Anticommuting sets for a multi-spin Ising model in a transverse field on an infinite decorated chain of three sites per cell

Each site has a spin ½ with Pauli matrices X, Y, Z, and a string is a product of these. H is the sum of h over all shifts of the site numbers by multiples of 3. Enclose the ground-state energy per cell, e₀, for
  (a) h = 3Z₁Z₃Z₄Z₆ + 3Z₂Z₃Z₆ − 2X₁ − 2X₂ − 2X₃
  (b) h = −Z₁Z₃Z₄Z₆ − 2Z₂Z₃Z₆ − 2X₁ − X₂ − 2X₃
  (c) h = −3Z₁Z₃Z₄Z₆ − 2Z₂Z₃Z₆ − X₁ − X₂ − X₃

Bounds are rounded outwards (lower ones down, upper ones up). Percentages come from the rounded numbers as printed.

(a) Giving each term its own lowest eigenvalue, e₀ ≥ −12. After averaging the state over shifts, a string and its shifts have the same mean. These terms anticommute:
  Z₁Z₃Z₄Z₆ with X₁, X₃, X₄, X₆
  Z₂Z₃Z₆ with X₂, X₃, X₆
A sum Σ aP of mutually anticommuting strings squares to Σ a², so it is at least −√(Σ a²). Splitting the terms into such groups,
  −2X₂ + 3Z₂Z₃Z₆ ≥ −√(4 + 9) = −√13
  −2X₃ + 3Z₁Z₃Z₄Z₆ ≥ −√(4 + 9) = −√13
  −2X₁ ≥ −2
and e₀ ≥ −2 − 2√13 ≥ −9.2112.

Putting a = ⟨P⟩ gives Σ⟨P⟩² ≤ 1 on any such set. These inequalities can be added with weights, even where the sets overlap. The weighted sets
  2 × {Z₂Z₃Z₆, X₂}
  1 × {Z₂Z₃Z₆, X₃}
  2 × {Z₁Z₃Z₄Z₆, X₁}
  1 × {Z₁Z₃Z₄Z₆, X₃}
add up to 3⟨Z₁Z₃Z₄Z₆⟩² + 3⟨Z₂Z₃Z₆⟩² + 2⟨X₁⟩² + 2⟨X₂⟩² + 2⟨X₃⟩² ≤ 6. By Cauchy–Schwarz, with each squared coupling divided by its coefficient in that sum,
  ⟨h⟩² ≤ 6·(9/3 + 9/3 + 4/2 + 4/2 + 4/2) = 72,
so e₀ ≥ −6√2 ≥ −8.4853.

For an upper bound, take these blocks side by side (unnormalized, with Z = 1 on ↑), repeated every six sites:
  3|↑⟩ + |↓⟩ on site 2, with ⟨X₂⟩ = 3/5, ⟨Z₂⟩ = 4/5
  |↑↑⟩ + 7|↑↓⟩ + |↓↓⟩ on sites 3 and 6, with ⟨X₃⟩ = ⟨X₆⟩ = 14/51, ⟨Z₃⟩ = 49/51, ⟨Z₆⟩ = −49/51, ⟨Z₃Z₆⟩ = −47/51
  6|↑↑⟩ + |↑↓⟩ + |↓↑⟩ on sites 4 and 7, with ⟨X₄⟩ = ⟨X₇⟩ = 6/19, ⟨Z₄⟩ = ⟨Z₇⟩ = 18/19, ⟨Z₄Z₇⟩ = 17/19
  3|↑⟩ + |↓⟩ on site 5, with ⟨X₅⟩ = 3/5, ⟨Z₅⟩ = 4/5
A term's mean is the product of its parts' means in the blocks. The terms of h and of its shift by 3 give e₀ ≤ [3·(18/19)·(−47/51)·(18/19) + 3·(4/5)·(−47/51) − 2·(6/19) − 2·(3/5) − 2·(14/51) + 3·(17/19)·(−49/51)·(49/51) + 3·(4/5)·(−49/51)·(49/51) − 2·(6/19) − 2·(3/5) − 2·(14/51)]/2 ≤ −7.0737.

Hence −8.4853 ≤ e₀ ≤ −7.0737, a gap of 20% of the trial energy's depth below the spectrum's mean (at 0). A ring of 12 sites gives −7.603 (uncertified).

(b) Term by term, e₀ ≥ −8. Grouping the terms,
  −2X₁ − Z₁Z₃Z₄Z₆ ≥ −√(4 + 1) = −√5
  −2X₃ − 2Z₂Z₃Z₆ ≥ −√(4 + 4) = −2√2
  −X₂ ≥ −1
and e₀ ≥ −1 − 2√2 − √5 ≥ −6.0645.

The weighted sets
  1 × {Z₂Z₃Z₆, X₂}
  2 × {Z₂Z₃Z₆, X₃}
  2 × {Z₁Z₃Z₄Z₆, X₁}
add up to 2⟨Z₁Z₃Z₄Z₆⟩² + 3⟨Z₂Z₃Z₆⟩² + 2⟨X₁⟩² + ⟨X₂⟩² + 2⟨X₃⟩² ≤ 5. By Cauchy–Schwarz,
  ⟨h⟩² ≤ 5·(1/2 + 4/3 + 4/2 + 1 + 4/2) = 205/6,
so e₀ ≥ −5.8453.

For an upper bound, start from the state with X₁ = X₂ = X₃ = 1, repeated every three sites. With c = cos θ and s = sin θ, U = exp(iθG/2) has U†PU = cP + i·sPG if P anticommutes with G. Apply U, with all its repeats, for
  G = Y₂Z₃Z₆, c₁ = 12/13, s₁ = 5/13
Only products of the fixed strings have nonzero means in the starting state, so ⟨Z₁Z₃Z₄Z₆⟩ = 0, ⟨Z₂Z₃Z₆⟩ = s₁ = 5/13, ⟨X₁⟩ = 1, ⟨X₂⟩ = c₁ = 12/13, ⟨X₃⟩ = c₁² = 144/169. This gives ⟨h⟩ = −2·(5/13) − 2 − 12/13 − 2·(144/169) = −912/169 ≤ −5.3964.

Hence −5.8453 ≤ e₀ ≤ −5.3964, a gap of 8.3% of the trial energy's depth below the spectrum's mean (at 0). A ring of 12 sites gives −5.480.

(c) Term by term, e₀ ≥ −8. Grouping the terms,
  −X₂ − 2Z₂Z₃Z₆ ≥ −√(1 + 4) = −√5
  −X₃ − 3Z₁Z₃Z₄Z₆ ≥ −√(1 + 9) = −√10
  −X₁ ≥ −1
and e₀ ≥ −1 − √5 − √10 ≥ −6.3984.

The weighted sets
  5 × {Z₂Z₃Z₆, X₂}
  1 × {Z₂Z₃Z₆, X₃}
  5 × {Z₁Z₃Z₄Z₆, X₁}
  4 × {Z₁Z₃Z₄Z₆, X₃}
add up to 9⟨Z₁Z₃Z₄Z₆⟩² + 6⟨Z₂Z₃Z₆⟩² + 5⟨X₁⟩² + 5⟨X₂⟩² + 5⟨X₃⟩² ≤ 15. By Cauchy–Schwarz,
  ⟨h⟩² ≤ 15·(9/9 + 4/6 + 1/5 + 1/5 + 1/5) = 34,
so e₀ ≥ −√34 ≥ −5.8310.

For an upper bound, take these blocks side by side, repeated every three sites:
  |↑↑⟩ + 7|↓↑⟩ on sites 1 and 3, with ⟨X₁⟩ = 7/25, ⟨X₃⟩ = 0, ⟨Z₃⟩ = 1, ⟨Z₁Z₃⟩ = −24/25
  4|↑⟩ + |↓⟩ on site 2, with ⟨X₂⟩ = 8/17, ⟨Z₂⟩ = 15/17
This gives ⟨h⟩ = −3·(−24/25)·(−24/25) − 2·(15/17) − 7/25 − 8/17 ≤ −5.2800.

Hence −5.8310 ≤ e₀ ≤ −5.2800, a gap of 10% of the trial energy's depth below the spectrum's mean (at 0). A ring of 12 sites gives −5.424.